Weighted Anderson clusters for the spin-1 Heisenberg sawtooth chain with biquadratic exchange

Each cell n ∈ ℤ has spins aₙ and bₙ of length 1 (ħ = 1), and

H = Σₙ [aₙ·bₙ + bₙ·aₙ₊₁ − aₙ·aₙ₊₁ − 2 [(aₙ·bₙ)² + (bₙ·aₙ₊₁)²] + 2 (aₙ·aₙ₊₁)²].

Bound the ground-state energy per cell, e, by sharing each coupling among its copies in a finite cluster, equally and then optimally.

Gaps come from the printed, rounded bounds.

If the translates of K add up to H, then e is at least K's lowest level. All bounds are verified and rounded outwards. On the consecutive sites a₁, b₁, a₂, equal shares give

K = a₁·b₁ + b₁·a₂ − a₁·a₂ − 2 [(a₁·b₁)² + (b₁·a₂)²] + 2 (a₁·a₂)².

For total spin 1, with a₁ + b₁ of length 0, 1 or 2, the matrix is [[−10, 8√3/3, 0], [8√3/3, −3, 5√15/3], [0, 5√15/3, −1]]. The sectors of K begin at −3 for total spin 0 (1 multiplet), −4 − 2√21 ≈ −13.1652 for 1 (3), −4 for 2 (2) and −1 for 3 (1). So e ≥ −13.166.

On the consecutive sites a₁, b₁, a₂, b₂, a₃ (written a₁…a₃), equal shares give

K = (1/2) (a₁·b₁ + a₂·b₂ + b₁·a₂ + b₂·a₃) − (1/2) (a₁·a₂ + a₂·a₃) − (a₁·b₁)² − (a₂·b₂)² − (b₁·a₂)² − (b₂·a₃)² + (a₁·a₂)² + (a₂·a₃)².

The lowest sectors of K begin at −9.462 for total spin 0 (6 multiplets), −12.763 for 1 (15), −9.344 for 2 (15) and −7.456 for 3 (10). So e ≥ −12.763.

The lowest multiplet has ⟨a₁·b₁⟩ = −1.65 and ⟨a₂·b₂⟩ = −1.17; ⟨b₁·a₂⟩ = −1.17 and ⟨b₂·a₃⟩ = −1.65; ⟨(a₁·b₁)²⟩ = 3.20 and ⟨(a₂·b₂)²⟩ = 2.43; ⟨(b₁·a₂)²⟩ = 2.43 and ⟨(b₂·a₃)²⟩ = 3.20. To first order, moving part of a positive coupling to a copy with a higher mean, or of a negative coupling to a copy with a lower mean, raises the level. Optimizing and rounding gives

K = a₂·b₂ + b₁·a₂ − 0.5 a₁·a₂ − 0.5 a₂·a₃ − 0.75 (a₁·b₁)² − 1.25 (a₂·b₂)² − 1.25 (b₁·a₂)² − 0.75 (b₂·a₃)² + (a₁·a₂)² + (a₂·a₃)².

The lowest sectors of K begin at −10.569 for total spin 0, −12.4184 for 1, −10.412 for 2 and −9.151 for 3. So e ≥ −12.419. This cluster's −12.415 in the table below uses the shares before rounding.

Matrix-product states of bond dimension χ give e ≤ −10.797 (χ = 2), −11.656 (χ = 4), −11.835 (χ = 8), −11.861 (χ = 16), −11.869 (χ = 32) and −11.870 (χ = 48). For 8 of the 13 clusters tried, picked by their results, the table has the lower bound with equal shares, that level's total spin, and the bound with optimized shares. A gap is the distance to −11.870 as a fraction of that bound's depth below the infinite-temperature energy of −8/3.

cluster | spins | states | equal shares | total spin | gap | optimized | gap | time
a₁b₁a₂ | 3 | 27 | −13.166 | 1 | 14% | −13.166 | 14% | 0.01 s
a₁…b₂ | 4 | 81 | −13.166 | 0 | 14% | −13.166 | 14% | 0.01 s
a₁…a₃ | 5 | 243 | −12.763 | 1 | 9.7% | −12.415 | 5.9% | 0.07 s
a₁…b₃ | 6 | 729 | −12.640 | 0 | 8.4% | −12.415 | 5.9% | 0.2 s
a₁…a₄ | 7 | 2187 | −12.550 | 1 | 7.4% | −12.169 | 3.2% | 0.3 s
a₁…b₄ | 8 | 6561 | −12.428 | 0 | 6.1% | −12.169 | 3.2% | 3 s
a₁…a₅ | 9 | 19683 | −12.418 | 1 | 6.0% | −12.058 | 2.0% | 7 s
b₁…b₅ | 9 | 19683 | −12.310 | 1 | 4.8% | −12.061 | 2.1% | 3 s

So −12.058 ≤ e ≤ −11.870. The lower bound comes from the row a₁…a₅, whose shares are listed below. Optimized, a₁…a₄ already beats the −12.310 of nine spins with equal shares. On a₁…a₄ optimizing gains 0.381. With the rest kept equal, reweighting aₙ·bₙ and bₙ·aₙ₊₁ alone recovers 93% of the unrounded gain; aₙ·aₙ₊₁ alone, under 0.1%; (aₙ·bₙ)² and (bₙ·aₙ₊₁)² alone, 88%; (aₙ·aₙ₊₁)² alone, 0.5% (separate gains need not add up).

On a₁…a₅, the rounded shares below, listed from left to right, prove e ≥ −12.058. At the optimum, some state of the lowest level gives all copies of a term one mean. The means are uncertified.

term | copies' means at equal shares | new shares | common mean at the optimum | trial state
aₙ·bₙ | −1.74, −1.46, −1.27, −1.03 | −0.09, 0.3, 0.52, 0.27 | −1.343 | −1.325
bₙ·aₙ₊₁ | −1.03, −1.27, −1.46, −1.74 | 0.27, 0.52, 0.3, −0.09 | −1.343 | −1.325
aₙ·aₙ₊₁ | 0.79, 0.80, 0.80, 0.79 | −0.16, −0.34, −0.34, −0.16 | 0.778 | 0.760
(aₙ·bₙ)² | 3.38, 2.85, 2.56, 2.24 | −0.23, −0.65, −0.75, −0.37 | 2.687 | 2.654
(bₙ·aₙ₊₁)² | 2.24, 2.56, 2.85, 3.38 | −0.37, −0.75, −0.65, −0.23 | 2.688 | 2.654
(aₙ·aₙ₊₁)² | 1.09, 1.07, 1.07, 1.09 | 0.33, 0.67, 0.66, 0.34 | 1.078 | 1.077

Periodic rings have the uncertified energies per cell −12.4126 for 3 cells (below [−12.058, −11.870]), −12.1660 for 4 (below) and −12.0562 for 5 (inside).